A quantum dot of 14 unit cubes in three layers

Layer 1:
· · · ·
A B · ·
C · · ·

Layer 2:
· · D ·
· E F G
H I J K

Layer 3:
· · · ·
· · · ·
L M N ·

Layers are stacked along z, with x to the right and y up the page. Bound the lowest eigenvalue λ of the continuum −∇² in the union of A to N, with ψ = 0 on its surface. How much does λ rise when one cube is removed?

Bounds, including those on each rise, are rounded outwards (lower ones down, upper ones up). Gaps and rises come from the printed bounds.

Enlarging the dot lowers λ, so the enclosing 4×3×3 box gives λ ≥ π²(1/16 + 1/9 + 1/9) ≥ 2.810. The ball of the same volume 14, with a radius just under 1.4952, lies lower too (Faber–Krahn), so λ ≥ π²/1.4952² ≥ 4.414. Along a wall-to-wall chord of length ℓ, the kinetic energy is at least π²/ℓ² per unit probability. Summed over the axis-parallel chords through a point, 1/ℓ² is 1/16 + 1/9 + 1/4 = 61/144 in J; 1/16 + 1/4 + 1/4 = 9/16 in I; 1/9 + 1/4 + 1/4 = 11/18 in E; 1/16 + 1/9 + 1 = 169/144 in H; 1/9 + 1/9 + 1 = 11/9 in F and L; 1/16 + 1/4 + 1 = 21/16 in K; and no less in A, B, C, D, G, M and N. So λ ≥ 61π²/144 ≥ 4.180.

A plane section, which costs at least its own lowest level (certified separately), can replace two of the chords. Each cube then pays for its section and for the chord normal to it.

normal | sections and their lower bounds | a cheapest cube | λ ≥
x | BEIM 8.58; ACHL, DFJN 9.35; GK 12.33 | I: 8.58 + π²/16 | 9.19
y | CHIJKLMN 3.41; ABEFG 8.51; D 19.73 | J: 3.41 + π²/9 | 4.50
z | DEFGHIJK 3.21; ABC 9.58; LMN 10.96 | H: 3.21 + π²/9 | 4.30

The inscribed 3×2×1 box EFGIJK gives λ ≤ 49π²/36 ≤ 13.44. A better trial state mixes the normalized ground states of four boxes, each extended by zero: u₁ on EFGIJK (3×2×1, level 13.44), u₂ on HIJLMN (3×1×2, level 13.44), u₃ on HIJK (4×1×1, level 20.36) and u₄ on BE (1×1×2, level 22.21). Where they overlap, (∫uᵢuⱼ, ∫∇uᵢ·∇uⱼ) is (0.219, 1.11) for u₁u₂; (0.535, 6.92) for u₁u₃ and u₂u₃; (0.129, 0.779) for u₁u₄. These are rounded to the safe side, and ψ = 10u₁ + 10u₂ − u₃ + u₄ has ∫ψ² ≥ 226.98 and ∫|∇ψ|² ≤ 2691.35, so λ ≤ 11.86.

Hersch's method gives each shared face its own number p, and adds p∫ψ² over that face to the energy on one side and −p∫ψ² on the other, which changes nothing in total. Each cube then separates into intervals with these Robin coefficients at their ends (∞ at walls), and λ is at least the lowest cube's level. The table gives each interval's two coefficients and its ground state, with rounded constants and coordinates measured within the cube, and adds up the exact levels, each rounded down.

cube | x ends: ground state | y | z | level ≥
A | (∞, −1.9): sinh(1.80x) | (0.3, ∞): sin(1.74(1−y)) | (∞, ∞): sin(πz) | −3.24 + 3.03 + 9.86 = 9.65
B | (1.9, ∞): sin(2.27(1−x)) | (∞, ∞): sin(πy) | (∞, −2.3): sinh(2.25z) | 5.14 + 9.86 − 5.06 = 9.94
C | (∞, ∞): sin(πx) | (∞, −0.3): sin(1.35y) | (∞, −1.6): sinh(1.43z) | 9.86 + 1.82 − 2.04 = 9.64
D | (∞, ∞): sin(πx) | (−3.1, ∞): sinh(3.09(1−y)) | (∞, ∞): sin(πz) | 9.86 − 9.54 + 9.86 = 10.18
E | (∞, 0.6): sin(1.88x) | (−0.8, ∞): sin(0.759(1−y)) | (2.3, ∞): sin(2.35(1−z)) | 3.53 + 0.57 + 5.50 = 9.60
F | (−0.6, 1.5): 1 + 1.50(1−x) | (−0.8, 3.1): sinh(0.320(1−y) + 0.10) | (∞, ∞): sin(πz) | −0.11 + 9.86 = 9.75
G | (−1.5, ∞): sinh(1.29(1−x)) | (−0.4, ∞): sin(1.26(1−y)) | (∞, ∞): sin(πz) | −1.66 + 1.59 + 9.86 = 9.79
H | (∞, −1.5): sinh(1.29x) | (∞, ∞): sin(πy) | (1.6, 0.6): cos(1.31z − 0.88) | −1.66 + 9.86 + 1.72 = 9.92
I | (1.5, 0.2): cos(1.11x − 0.93) | (∞, 0.8): sin(1.96y) | (∞, 1.4): sin(2.15z) | 1.23 + 3.83 + 4.61 = 9.67
J | (−0.2, 1.9): sin(0.908(1−x) + 0.45) | (∞, 0.8): sin(1.96y) | (∞, 1.7): sin(2.22z) | 0.82 + 3.83 + 4.94 = 9.59
K | (−1.9, ∞): sinh(1.80(1−x)) | (∞, 0.4): sin(1.79y) | (∞, ∞): sin(πz) | −3.24 + 3.20 + 9.86 = 9.82
L | (∞, −1.4): sinh(1.14x) | (∞, ∞): sin(πy) | (−0.6, ∞): sin(1.05(1−z)) | −1.31 + 9.86 + 1.10 = 9.65
M | (1.4, 0.1): cos(1.03x − 0.94) | (∞, ∞): sin(πy) | (−1.4, ∞): sinh(1.14(1−z)) | 1.06 + 9.86 − 1.31 = 9.61
N | (−0.1, ∞): sin(1.50(1−x)) | (∞, ∞): sin(πy) | (−1.7, ∞): sinh(1.55(1−z)) | 2.26 + 9.86 − 2.42 = 9.70

Hence λ ≥ 9.59, set by J, which beats the planes' 9.19. Subdividing tightens this. Each row below uses the optimal p on its grid for the lower bound, and Rayleigh–Ritz with piecewise triquadratic functions for the upper one. Graded parts grow as 1:3:5 from both ends.

parts per side | numbers p | functions | lower | upper | gap/upper | time
1 | 18 | 36 | 9.68 | 11.16 | 13% | 8 ms
2 equal | 240 | 552 | 10.14 | 10.96 | 7.5% | 30 ms
4 equal | 2304 | 5712 | 10.49 | 10.87 | 3.5% | 0.4 s
4 graded | 2304 | 5712 | 10.58 | 10.85 | 2.5% | 0.4 s
6 graded | 8208 | 20856 | 10.69 | 10.83 | 1.3% | 5.1 s

Removing a cube can only raise λ. The same method encloses the new level, here for seven of the cubes, favouring the well-occupied ones, beside the (uncertified) probability that each held before. Rises are measured from [10.69, 10.83].

removed | probability | lower | upper | rise
E | 10% | 12.28 | 12.50 | 13% to 17%
F, which cuts off D | 12% | 12.17 | 12.40 | 12% to 16%
I | 28% | 13.32 | 13.56 | 22% to 27%
J | 27% | 13.22 | 13.54 | 22% to 27%
K | 2.0% | 10.90 | 11.19 | 0.64% to 4.7%
L | 1.3% | 10.80 | 11.08 | at most 3.7%
N | 5.8% | 11.81 | 12.11 | 9.0% to 14%